Weighted clusters for a compass–Heisenberg-type model on a six-coordinated trigonal net, K = (−1, −1), J = 1

Spins 1/2 with Pauli matrices σ = (X, Y, Z) sit on an infinite six-coordinated trigonal net. Its 3D cell has three sites (A1 to A3), and A2(−1,−1,0) is A2 shifted by (−1,−1,0) cells. Each cell's nine bonds form two symmetry classes:
class 1, K₁ = −1: x-bonds A1–A2(−1,−1,0), A1–A2(0,−1,1), A1–A3, A1–A3(1,−1,0), A2–A3(0,−1,0), A2–A3(0,0,1) (making separate nets)
class 2, K₂ = −1: y-bonds A1–A2, A1–A3(0,−1,1), A2–A3(1,0,0) (making chains)
H = Σ K σᵞᵢσᵞⱼ + J Σ σᵢ·σⱼ counts each bond once, with J = 1. Here γ is the bond's own axis. Bound the ground-state energy per site, e.

Bounds are rounded outwards (lower ones down, upper ones up), and a tiny safety margin can shift even round values. Unless stated otherwise, gaps and percentages come from the printed numbers.

Let k₁, k₂ be the means of ⟨σᵞσᵞ⟩ over each class and c₁, c₂ those of ⟨σ·σ⟩ over each class. Then e = −2k₁ − k₂ + 2c₁ + c₂. One bond is diagonal in Bell states, with levels −2, 2, 0, 0. Term by term, e ≥ −3 × 2 = −6.0000.

Any state bounds e from above. These repeat a unit along the given cell vectors, perhaps with commuting or disjoint gates on top, so that interval arithmetic can evaluate them on the infinite lattice.
optimized unit | repeated by | e ≤
six unentangled spins | (1,1,0) (1,0,−1) (0,1,−1) | −3 + 10⁻⁶
six spins with 18 commuting gates exp(−iθSᶻSᶻ), one a bond, in local axes | (1,1,0) (1,0,−1) (0,1,−1) | −3.1457
one 16-site and one 2-site cluster | (1,1,−2) (1,0,1) (0,2,0) | −3.0695
one 16-site and one 2-site cluster joined by four 4-site and one 2-site gate | (1,1,−2) (1,0,1) (0,2,0) | −3.1080

For Anderson's cluster bound, spread one cell's total couplings, −6 for k₁, −3 for k₂, 6 for c₁ and 3 for c₂, over the matching terms in a cluster, to make an operator W. Averaged over its symmetry copies, ⟨W⟩ = 3e in the ground state, so e ≥ λ/3 for its lowest eigenvalue λ. The weights can be tuned, and other terms added with weights that cancel over equivalent places, since neither changes that average. These are six of 50 clusters tried with tuned weights, each the best trade-off of bound and simplicity in its size range, except IV, picked as a weaker contrast:
I, A1 with four of its six neighbours: A1, A2, A3(0,−1,1), A2(−1,−1,0), A3(1,−1,0)
II, A1 with its six neighbours: A1, A2, A3(0,−1,1), A2(−1,−1,0), A3(1,−1,0), A3, A2(0,−1,1)
III, A1 with its six neighbours and two further sites: A1, A2, A3(0,−1,1), A2(−1,−1,0), A3(1,−1,0), A3, A2(0,−1,1), A2(0,−1,0), A3(0,−1,0)
IV, a hexagon with three of its 21 neighbours: A1, A2, A3(0,0,1), A1(0,1,0), A2(−1,0,0), A3, A2(0,1,0), A3(1,0,0), A1(0,1,−1)
V, A1 with its six neighbours and four further sites: A1, A2, A3(0,−1,1), A2(−1,−1,0), A3(1,−1,0), A3, A2(0,−1,1), A2(0,−1,0), A3(0,−1,0), A1(0,1,−1), A1(0,−1,1)
VI, A1 with its six neighbours and six further sites: A1, A2, A3(0,−1,1), A2(−1,−1,0), A3(1,−1,0), A3, A2(0,−1,1), A2(0,−1,0), A3(0,−1,0), A1(0,1,−1), A1(0,−1,1), A2(0,0,1), A3(0,0,1)

The table has certified lower bounds on e, with the number of free weights in brackets. The gap is from a row's best bound to the best trial state's energy, relative to that energy's magnitude, 3.1457.
cluster | sites | bonds by class | equal weights | tuned weights | added pair terms | added four-site terms | gap | seconds
I | 5 | 2+2 | −3.5817 | none free | none free | none free | 14% | <0.1
II | 7 | 4+2 | −3.3249 | −3.3249 (2) | −3.3249 (4) | none free | 5.7% | 0.1
III | 9 | 6+4 | −3.4910 | −3.3026 (6) | −3.2233 (21) | not run | 2.5% | 0.5
IV | 9 | 6+6 | −3.4803 | none free | none free | none free | 11% | 0.1
V | 11 | 8+6 | −3.4572 | −3.2817 (10) | −3.2159 (35) | not run | 2.2% | 4
VI | 13 | 10+6 | −3.4297 | −3.2666 (12) | −3.2112 (63) | not run | 2.1% | 47
On VI, tuned weights close 57% of the gap from −3.4297 and added pair terms 20%. The 7 sites of II beat the 9 of IV by 0.1554.

Number the sites of V from 1 to 11. Each row's terms share its weight evenly.
for | terms | equal weight | mean in a ground state of that W | tuned weight
k₁ | 1–4, 1–5 | −1.5 | −0.201 | −3.02
k₁ | 1–6, 1–7 | −1.5 | −0.201 | −3.02
k₁ | 2–9, 3–8 | −1.5 | −0.375 | 0.03
k₁ | 2–10, 3–11 | −1.5 | −0.375 | 0.01
k₂ | 1–2, 1–3 | −1 | −0.138 | −3.83
k₂ | 4–9, 5–8 | −1 | −0.355 | 0.41
k₂ | 6–10, 7–11 | −1 | −0.355 | 0.42
c₁ | 1–4, 1–5 | 1.5 | −1.295 | 2.77
c₁ | 1–6, 1–7 | 1.5 | −1.295 | 2.77
c₁ | 2–9, 3–8 | 1.5 | −1.649 | 0.23
c₁ | 2–10, 3–11 | 1.5 | −1.649 | 0.23
c₂ | 1–2, 1–3 | 1 | −0.984 | 3.1
c₂ | 4–9, 5–8 | 1 | −1.565 | −0.05
c₂ | 6–10, 7–11 | 1 | −1.565 | −0.05
Equal weights let c₁ be −1.649 on 2–9 but −1.295 on the equivalent 1–6. Tuning gives these two terms the weights 0.12 and 1.4, and both means become −1.296 in a mixture of the tuned W's lowest states. With these rounded weights, interval Cholesky factorization proves W ≥ −9.8450, so e ≥ −3.2817.

That optimum still tells apart operators that the lattice makes equivalent. Added terms equalize the sets (a), (b) and (c) in turn, each the best of up to four tried, using seven of the 25 further free weights.
set | added terms | mean just before its turn | weight
(a) | Z₁Z₈, Z₁Z₉ | 0.847 | −2.72
(a) | Z₂Z₆, Z₃Z₇ | 0.886 | 2.41
(a) | Z₈Z₉ | 0.932 | 0.31
(b) | Z₁Z₄, Z₁Z₅ | −0.885 | −0.23
(b) | Z₁Z₆, Z₁Z₇ | −0.862 | 1.47
(b) | Z₂Z₉, Z₃Z₈ | −0.925 | −1.11
(b) | Z₂Z₁₀, Z₃Z₁₁ | −0.937 | −0.13
(c) | X₁X₂, X₁X₃ | −0.162 | −1.75
(c) | X₄X₉, X₅X₈ | −0.116 | 1.53
(c) | X₆X₁₀, X₇X₁₁ | −0.118 | 0.22
The 14 earlier weights are now −1.82, −2.48, −0.96, −0.74, −3.71, 0.91, −0.2, 2.43, 2.54, 0.64, 0.39, 3.89, −0.99, 0.1. With this rounding, W ≥ −9.6571, so e ≥ −3.2191, a gain of 0.0626. With unrounded weights, the three steps bring 63.1%, 15.4% and 21.5% of the gain. The table's −3.2159 comes from a separate certificate, with all 35 free weights tuned to seven decimals.

The best lower bound is the table's entry for VI with added pair terms, whose certificate isn't printed. So −3.2112 ≤ e ≤ −3.1457, which is 0.1457 to 0.2112 below the unentangled state's −3. Diagonalizing 12 sites with periods (1,1,−1) (1,−1,1) (1,−1,−1) gives an uncertified −1.6637, which the upper bound rules out for the infinite lattice.
uncertified mean | optimum of cluster VI | best trial state | difference × coefficient in e
k₁ | −0.1226 | −0.0944 | −0.0564
k₂ | −0.1164 | −0.0944 | −0.0220
c₁ | −1.2214 | −1.1430 | 0.1568
c₂ | −1.1301 | −1.1430 | −0.0129
The last column adds up to 0.0655, which is cluster VI's gap.

Retuning cluster V, without added terms, at other values of J gives these bounds, beside its uncertified means:
J | e ≥ | k₁ | k₂ | c₁ | c₂
0.25 | −1.7825 | 0.97 | 0.14 | 0.96 | −0.73
0.5 | −1.5001 | 0.33 | 0.34 | −0.35 | −0.33
0.75 | −2.3543 | −0.14 | −0.09 | −1.26 | −1.11
1.25 | −4.2344 | −0.19 | −0.19 | −1.31 | −1.22
1.5 | −5.1998 | −0.20 | −0.22 | −1.32 | −1.24
2 | −7.1510 | −0.22 | −0.26 | −1.33 | −1.26
Used as a trial state at another J, the original ground state has energy e + (2c₁ + c₂)(J − 1), which can't be below that row's bound. Since e ≤ −3.1457, J = 2 gives 2c₁ + c₂ ≥ (−7.1510 + 3.1457)/1 ≥ −4.006 and J = 0.5 gives 2c₁ + c₂ ≤ (−1.5001 + 3.1457)/(−0.5) ≤ −3.291.